Certified correlations of the spin-(1, ½, ½) XXZ trimerized chain

Each cell n ∈ ℤ has spins aₙ, bₙ and cₙ of lengths 1, ½ and ½ (ħ = 1), and

H = Σₙ [aˣₙbˣₙ + aʸₙbʸₙ + bˣₙcˣₙ + bʸₙcʸₙ + 0.5 (aᶻₙbᶻₙ + bᶻₙcᶻₙ) + 2 (cˣₙaˣₙ₊₁ + cʸₙaʸₙ₊₁) + cᶻₙaᶻₙ₊₁].

Bound the mean of O = aˣₙbˣₙ + aʸₙbʸₙ, averaged over n, in every ground state, and then other correlations.

Bounds, including those on probabilities, are rounded outwards (lower ones down, upper ones up). Widths and probabilities come from the printed bounds.

The spectrum of O runs from about −0.707 to about 0.707. A matrix-product state of bond dimension χ = 32 has energy at most U = −2.5863 per cell. A ground state of H is a trial state for H + tΣₙO, so if that operator's energy is at least L(t), then t⟨O⟩ ≥ L(t) − U.

For t = 2, that operator is the sum of the translates of

K = 3 (aˣ₂bˣ₂ + aʸ₂bʸ₂) + bˣ₂cˣ₂ + bʸ₂cʸ₂ + 0.5 aᶻ₂bᶻ₂ + 0.5 bᶻ₂cᶻ₂ + 0.5 (cˣ₁aˣ₂ + cʸ₁aʸ₂) + 1.5 (cˣ₂aˣ₃ + cʸ₂aʸ₃) + 0.5 cᶻ₁aᶻ₂ + 0.5 cᶻ₂aᶻ₃.

The sectors of K begin at −3.983 for total Sᶻ = ±½, −3.404 for ±3/2, −1.980 for ±5/2 and 0.875 for ±7/2. So ⟨O⟩ ≥ (−3.983 + 2.5863)/2 ≥ −0.699.

For t = −1, take

K = bˣ₁cˣ₁ + bʸ₁cʸ₁ + 0.5 aᶻ₂bᶻ₂ + 0.5 bᶻ₁cᶻ₁ + 2 (cˣ₁aˣ₂ + cʸ₁aʸ₂) + cᶻ₁aᶻ₂.

The sectors of K begin at −1.960 for total Sᶻ = ±½, −1.627 for ±3/2 and 0.875 for ±5/2. So ⟨O⟩ ≤ (−1.960 + 2.5863)/(−1) ≤ −0.626.

Averaged over translations, any state's density matrix on the consecutive sites b₁, c₁, a₂, b₂, c₂, a₃, b₃, c₃ (written b₁…c₃) has equal marginals on its first and last five spins. Minimizing the energy over all such matrices, at round values of t picked with hindsight from the optimization below, gives:

t | L(t) | ⟨O⟩
−1 | −1.947 | ≤ −0.639
−0.5 | −2.257 | ≤ −0.658
−0.2 | −2.4562 | ≤ −0.650
0.5 | −2.933 | ≥ −0.694
1 | −3.277 | ≥ −0.691
2 | −3.971 | ≥ −0.693

With t optimized for each side, and shown rounded, the interval closes as follows. Each row rests on separate certificates, which are not printed. Widths are fractions of the operator's spectral range.

best cluster tried of each length, by L(0) | L(0) | best t (lower, upper) | ⟨O⟩ | width | time
b₁…b₂ | −2.630 | 26, −0.987 | −0.707 to −0.628 | 5.6% | 0.07 s
c₁…a₃ | −2.606 | 2.5, −0.78 | −0.699 to −0.634 | 4.6% | 0.2 s
a₁…c₂ | −2.606 | 2.48, −0.81 | −0.698 to −0.636 | 4.4% | 0.3 s
b₁…b₃ | −2.5916 | 0.92, −0.50 | −0.691 to −0.658 | 2.3% | 0.8 s
b₁…c₃ | −2.5912 | 0.89, −0.48 | −0.691 to −0.659 | 2.3% | 3 s

Without any U, b₁…c₃ allows −0.708 to 0.708; with U = −1.74999 (χ = 1), −0.708 to 0.196; with U = −2.551 (χ = 2), −0.705 to −0.613; with U = −2.5843 (χ = 4), −0.693 to −0.656.

The same method bounds other means. The last two columns, from the density matrix that gives L(0) and from the trial state, are uncertified.

operator | spectral range | proved on b₁…c₃ | width | at L(0) | trial state
aˣₙbˣₙ + aʸₙbʸₙ | 1.414 | −0.691 to −0.659 | 2.3% | −0.677 | −0.679
bˣₙcˣₙ + bʸₙcʸₙ | 1 | −0.153 to −0.083 | 7.0% | −0.119 | −0.106
aᶻₙbᶻₙ | 1 | −0.293 to −0.249 | 4.4% | −0.272 | −0.276
bᶻₙcᶻₙ | 0.5 | −0.045 to −0.009 | 7.2% | −0.027 | −0.025
cˣₙaˣₙ₊₁ + cʸₙaʸₙ₊₁ | 1.414 | −0.695 to −0.670 | 1.8% | −0.684 | −0.685
cᶻₙaᶻₙ₊₁ | 1 | −0.297 to −0.258 | 3.9% | −0.278 | −0.281
(aᶻₙ)² | 1 | 0.544 to 0.613 | 6.9% | 0.579 | 0.582
aᶻₙcᶻₙ | 1 | −0.006 to 0.046 | 5.2% | 0.019 | 0.019
aˣₙcˣₙ + aʸₙcʸₙ | 1.414 | 0.118 to 0.237 | 8.4% | 0.176 | 0.147

These averages over n have consequences. The spins aₙ and bₙ are entangled for at least some n, as −0.659 < −0.5, the limit for separable states. The spins cₙ and aₙ₊₁ are entangled for at least some n, as −0.67 < −0.5. The spin aₙ has z component 0 with mean probability 38.7 to 45.6%. The sign of ⟨aᶻₙcᶻₙ⟩ stays open.